Anharmonic zero-point energy of FBO

In dimensionless normal coordinates q ∈ ℝ⁴, without rotational and Coriolis terms, model FBO by H = Σωᵢ(pᵢ² + qᵢ²)/2 + V₃ + V₄ + 0.2Σqᵢ⁶, with pᵢ = −i∂ᵢ. In cm⁻¹, ω₁ = 2114 (B–O stretch), ω₂ = 1021 (B–F stretch), ω₃ = 508 (bend) and ω₄ = 508 (bend), and

V₃ = −56q₁³ − 171q₁²q₂ + 47q₁q₂² + 62(q₁q₃² + q₁q₄²) − 37q₂³ + 77(q₂q₃² + q₂q₄²),
V₄ = 6.4q₁⁴ + 14q₁²q₂² − 29(q₁²q₃² + q₁²q₄²) + 2q₂⁴ − 10(q₂²q₃² + q₂²q₄²) + 4.4(q₃⁴ + q₄⁴) + 8.7q₃²q₄².

These are the leading terms, rounded, of a fit to B3LYP/def2-TZVPP gradients, and the sextic wall is added by hand. Bound the lowest eigenvalue E. All claims are about this model, not about experiment.

Bounds, including any figure marked "at least", are rounded outwards (lower ones down, upper ones up), and the threshold for t is rounded up. Widths and percentages come from the printed numbers.

The wall is needed. Without it, the potential along q = t(0, −1, 1, 0) is 764.5t² − 40t³ − 3.6t⁴, negative beyond t = 10.1, so a wave packet moved out there has arbitrarily low energy.

The harmonic ground state has energy 2075.5, plus ¾(6.4 + 2 + 8.8) + ¼(14 − 58 − 20 + 8.7) = −0.925 from V₄ and 1.5 from the wall. So E ≤ 2076.075. At second order, V₃'s mean slopes lower this by 1.5²/4228 + 64²/2042 = 2.0064, and its three-quantum states by 4.3010 (1.3927 from q₁²q₂). The result, 2069.7676, is no bound.

For polynomials Wᵢ(q), ‖(∂ᵢ + Wᵢ)ψ‖² ≥ 0 says that pᵢ² ≥ ∂ᵢWᵢ − Wᵢ². So E ≥ L if the potential plus Σωᵢ(∂ᵢWᵢ − Wᵢ²)/2 − L is a sum of squares. A semidefinite program finds W and Gram matrices of sizes 16, 8, 8 and 3, which are then made exact and checked. The slack is the distance from L to the best upper bound, 2069.712, relative to the 6.36 by which the harmonic state lies above that.

terms in Wᵢ | coefficients | L | slack | time
linear | 8 | 1255.8 | 12800% | 200 ms
linear, and qᵢ², qᵢ³ | 14 | 1874.9 | 3060% | 100 ms
any quadratic (without qᵢ³) | 22 | 1732.5 | 5300% | 200 ms
cubic in qᵢ and one other mode | 42 | 2068.76 | 15% | 100 ms
any cubic | 48 | 2068.78 | 15% | 200 ms

Ritz's method gives E ≤ 2074.07 with up to 2 quanta (15 states), 2069.733 with up to 4 quanta (70 states), 2069.714 with up to 6 quanta (210 states) and 2069.712 with up to 14 quanta (3060 states).

The last certificate's largest terms are

W₁ ≈ 0.9969q₁ − 0.0666q₁q₂ − 0.0264q₁² + 0.0201q₃² + 0.0201q₄²
W₂ ≈ 1.0004q₂ − 0.066 − 0.0359q₂² + 0.0357q₃² + 0.0357q₄²
W₃ ≈ 0.9977q₃ + 0.0786q₂q₃ + 0.0395q₁q₃ − 0.0251q₁²q₃ + 0.0075q₃³
W₄ ≈ 0.9977q₄ + 0.0786q₂q₄ + 0.0395q₁q₄ − 0.0251q₁²q₄ + 0.0075q₄³

To first order, −171q₁²q₂ calls for 2·(−171)/5249 = −0.065 as the coefficient of q₁q₂ in W₁; the optimum has −0.067. The dual program is a relaxation: it minimizes the energy over moments of q that obey just these inequalities. The next table gives the fall in L when one Wᵢ alone is kept linear, and uncertified moments for linear W / cubic W / the best Ritz state.

mode | loss | ⟨q⟩ | ⟨q²⟩ | ⟨q⁴⟩
1 (2114) | 230 | −0.097 / −0.001 / −0.001 | 0.847 / 0.507 / 0.506 | 28.62 / 0.76 / 0.77
2 (1021) | 41 | 0.019 / 0.063 / 0.063 | 0.715 / 0.511 / 0.510 | 17.01 / 0.77 / 0.78
3 (508) | 1.5 | 0 | 0.988 / 0.502 / 0.500 | 32.29 / 0.76 / 0.75
4 (508) | 1.5 | 0 | 0.988 / 0.502 / 0.500 | 32.29 / 0.76 / 0.75

Of the first row's slack, the second row (one-mode terms) removes 76%, and the fourth (those and pairs of modes) 99.88%. For this model of FBO, 2068.78 ≤ E ≤ 2069.712, a width of 0.045% of E. The harmonic value 2075.5 is too high by at least 5.7, and the second-order one is too high by at least 0.055. With the wall raised from 0.2, the same methods give [2070.7, 2072.8] (width 2.1) at 0.6 and [2077.0, 2082.8] (width 5.8) at 2.

Gaps and ratios use the printed bounds unless stated. Intermediate decimals and uncertified values are each rounded from full precision. The final lower bound is the row 'any cubic', and needs its whole certificate, not just the terms printed.